Two-mode Dicke model of 20 + 50 qubits

Qubits with Pauli matrices X, Y, Z form groups of N = 20 and 50, and Σₛ sums over group s. They couple to two untruncated modes through q = a + a†, q′ = b + b† and yₛ = ΣₛXᵢ/√Nₛ. In units of a's quantum,
H = a†a + 2.25b†b + 0.125Σ₁Zᵢ + 2Σ₂Zᵢ + 0.25qy₁ + 0.6qy₂ − 0.5q′y₁ + 0.4q′y₂.
Enclose the ground energy E over all spin sectors, and ⟨q²⟩.

Bounds are rounded outwards (lower ones down, upper ones up), and product states' energies are rounded up. Gaps come from the printed numbers.

With |A|² = A†A, a†a = |a − a†|²/4 + q²/4 − 1/2, so the commuting coordinates x = (q, q′, y₁, y₂) have the potential xᵀKx/4, with K = [1, 0, 0.5, 1.2; 0, 2.25, −1, 0.8; 0.5, −1, 0, 0; 1.2, 0.8, 0, 0]. The qubits' splittings are Δ = 0.25, 4. If each group were an oscillator (Holstein–Primakoff), the squared frequencies would be the eigenvalues of diag(1, 2.25, 0.25, 4)(K + diag(0, 0, 0.25, 4)), so z⁴ − 22.125z³ + 91.29640625z² − 40.86z − 5.4225 = 0 and z ≈ −0.107, 0.636, 4.74, 16.9. A negative root means that ⟨X⟩ = 0 is unstable at large N, so there is no estimate. A product state with ⟨X⟩ = 0.938, 0.063, and each mode in its best Gaussian state, gives E ≤ −104.036. Ritz's method on 19968 permutation-symmetric states about it gives E ≤ −104.165, a gain of C ≈ 0.129.

From below, subtract |A|²/4 for one operator A on each mode and each qubit, as if the ground state were a Gaussian in x.
For a: A = (a − a†) + 0.8595q − 0.0419q′ + 0.5295y₁ + 0.2527y₂. Its commutator leaves (0.8595 − 1)/2 = −0.07025.
For b: A = 1.5(b − b†) − 0.0628q + 1.4753q′ − 0.6601y₁ + 0.1977y₂. Its commutator leaves (2.21295 − 2.25)/2 = −0.018525.
For a qubit of group 1: A = −icY + 0.849(X − y₁/√20) + (0.0622q − 0.0517q′ + 0.0669y₁)/√20. Its own X has the weight 0.849 + (0.0669 − 0.849)/20 = 0.809895, so c = 0.25/0.809895 ≈ 0.30868 makes the commutator supply 0.125Z. In the sum over the group, Σ(X − y/√N)² = N − y² and its cross terms cancel, so the group costs 20(c² + 0.849²)/4 ≤ 4.081.
For a qubit of group 2: A = −icY + 2.0037(X − y₂/√50) + (0.5031q + 0.2623q′ − 0.0016y₁ + 1.9777y₂)/√50. Its own X has the weight 2.0037 + (1.9777 − 2.0037)/50 = 2.00318, so c = 4/2.00318 ≈ 1.99683, and the cost is 50(c² + 2.0037²)/4 ≤ 100.027.
Let W's rows be the linear forms in x that end each A. What is left of K is
K + diag(0, 0, 0.849², 2.0037²) − WᵀW = [0.00033746, −0.0000855, 0.00008425, 0.00023904; −0.0000855, 0.00026012, −0.00009001, 0.00017061; 0.00008425, −0.00009001, 0.00022057, −0.00013856; 0.00023904, 0.00017061, −0.00013856, 0.00057382].
That is positive semidefinite, with the nonzero pivots 3.4e-4, 2.4e-4, 1.8e-4, 8.4e-5, so E ≥ −0.07025 − 0.018525 − 4.081 − 100.027 = −104.196775.

With more digits, and with parts of W left out:
restriction | lower bound | gap/C | time
no x in the modes' A (adiabatic) | −105.662 | 12 | 10 ms
W diagonal | −106.446 | 18 | 10 ms
no q or q′ in the qubits' A | −104.571 | 3.1 | 10 ms
no y in the modes' A | −104.944 | 6.0 | 10 ms
no restriction | −104.195 | 0.23 | 10 ms

Re-optimized squares give H + 0.05q² ≥ −103.882 and H − 0.01q² ≥ −104.281. Subtracting E ≤ −104.165 and dividing shows 5.66 ≤ ⟨q²⟩ ≤ 11.6 in the ground state, where a's vacuum has 1.

With one thing changed, and C taken afresh in each row:
change | product state's ⟨X⟩ | its energy | oscillator estimate | E | gap/C
mode–qubit couplings × 0.25 | 0, 0 | −102.5000000 | −102.5160301 | [−102.5160027, −102.5160004] | 1.4e-4
× 0.5 | 0, 0 | −102.50000 | −102.57513 | [−102.57374, −102.57352] | 0.0030
× 0.75 | 0.777, 0.022 | −102.771 | unstable | [−102.909, −102.872] | 0.37
× 1.5 | 0.992, 0.489 | −111.047 | unstable | [−111.343, −111.245] | 0.49
× 2 | 0.998, 0.851 | −142.080 | unstable | [−142.367, −142.150] | 3.1
each N × 4 | 0.938, 0.063 | −416.147 | unstable | [−416.304, −416.275] | 0.23
each N × 20 | 0.938, 0.063 | −2080.738 | unstable | [−2080.894, −2080.866] | 0.22